Delsarte–Yudin bounds for 37 particles on the sphere S⁴ with the attractive–repulsive power law r² − 3r

N = 37 classical particles lie on the unit sphere in ℝ⁵, and r is the chord between two. The energy E sums r² − 3r over all 666 pairs, and E₀ is its minimum. Particles may coincide.

Bounds, including those on the energy's second difference in N, are rounded outwards (lower ones down, upper ones up). Gaps and the slack on the trial come from the printed bounds, and shares of the slack are rounded so that they add up.

Write r² − 3r as f(t), with t = x·y = 1 − r²/2. The zonal polynomials of S⁴ are P₁ = t, P₂ = (5t² − 1)/4, P₃ = (7t³ − 3t)/4, P₄ = (21t⁴ − 14t² + 1)/8, P₅ = (33t⁵ − 30t³ + 5t)/8, … By the addition theorem, each structure factor S_k = 1 + (2/37) Σ_pairs P_k(t) is a sum of squares. For h = Σ c_k P_k,
E = 684.5 c₀ − 18.5 h(1) + Σ_pairs (f − h) + 18.5 Σ_(k≥1) c_k S_k,
so E₀ ≥ 684.5 c₀ − 18.5 h(1) if h ≤ f and c₁, c₂, … ≥ 0. Numerically f = −2.11 + 0.286 P₁ + 0.582 P₂ + 0.288 P₃ + 0.176 P₄ + 0.120 P₅ + 0.0873 P₆ + 0.0666 P₇ + 0.0526 P₈ + … No coefficient with 1 ≤ k ≤ 20 is below −10⁻⁵.

Linear programs find h, and interval arithmetic proves h ≤ f. The dual optimum (uncertified) gives a particle w partners at each contact point t, and its first negative S_k shows the least degree worth trying next.
degree | t (w) with w ≥ 0.01 | f(t) | lower bound | next S_k ≤ −0.002 (k ≤ 20) | seconds
1 | −0.028 (36) | −2.246 | −1495.6 | S₂ = −8.0 | 0.03
2 | −1 (5.7), 0.154 (30.3) | −2, −2.21 | −1450.0 | S₃ = −8.0 | 0.04
3 | −0.487 (16.4), 0.358 (19.6) | −2.2, −2.115 | −1434.52 | S₄ = −2.4 | 0.04
4 | −1 (1.4), −0.343 (18.4), 0.417 (16.2) | −2, −2.231, −2.073 | −1432.579 | S₅ = −1.3 | 0.05
5 | −0.784 (4.1), −0.244 (17.2), 0.44 (14.7) | −2.099, −2.244, −2.055 | −1432.218 | S₈ = −0.34 | 0.04
8 | −1 (0.14), −0.762 (4.2), −0.239 (17), 0.44 (14.6) | −2, −2.108, −2.244, −2.055 | −1432.213 | S₉ = −0.58 | 0.05
11 | −0.825 (2.9), −0.494 (3.8), −0.208 (14.8), 0.442 (14.5) | −2.081, −2.198, −2.247, −2.053 | −1432.200 | – | 0.06

The best of 300 descents has, numerically, 19 kinds of site, with t from −0.997 to 0.601. Its S_k start 4×10⁻⁷, 0.00021, 0.00094, 0.012, 0.17, 2.6, 1.6, 0.59. Its verified energy gives −1432.200 ≤ E₀ ≤ −1431.981. Random positions average −1408.11, so the correlation energy (the amount that the upper bound saves) is 23.87. Relative to the correlation energy, the gap is 267% at degree 1, 75% at 2, 11% at 3, 2.5% at 4, 0.99% at 5, 0.97% at 8 and 0.92% at 11.

A short certificate is exactly
h = −2.1203 + 0.2611 P₁ + 0.5283 P₂ + 0.2051 P₃ + 0.0746 P₄ + 0.0181 P₅,
with h ≤ f proved on 17 subintervals. It has h(1) = −1.0331 against f(1) = 0, so E₀ ≥ −1432.233. Its slack on the trial is 0.252. From unrounded values, the S_k supply 31.4% of that, including S₄ (6.5%) and S₅ (22.6%). The table shares out the rest, assigning the trial's pairs to the nearest local minimum of f − h.
t | P₁, P₂, P₃, P₄, P₅ | f | h | pairs | share of slack
−0.788 | −0.788, 0.526, −0.265, 0.05, 0.089 | −2.09709 | −2.09710 | 68 | 7.0%
−0.242 | −0.242, −0.177, 0.157, 0.032, −0.102 | −2.24421 | −2.24423 | 319 | 16.5%
0.439 | 0.439, −0.009, −0.181, −0.115, 0.024 | −2.05574 | −2.05577 | 279 | 45.1%

The same h gives E₀ ≥ −1.06015N² + 0.51655N for every N.
N | lower | upper
35 | −1280.605 | −1280.371
36 | −1355.359 | −1355.145
37 | −1432.233 | −1431.981
38 | −1511.228 | −1510.965
39 | −1592.343 | −1592.090
With the best bounds for 37, this puts E₀(38) − 2E₀(37) + E₀(36) between −2.63 and −1.71.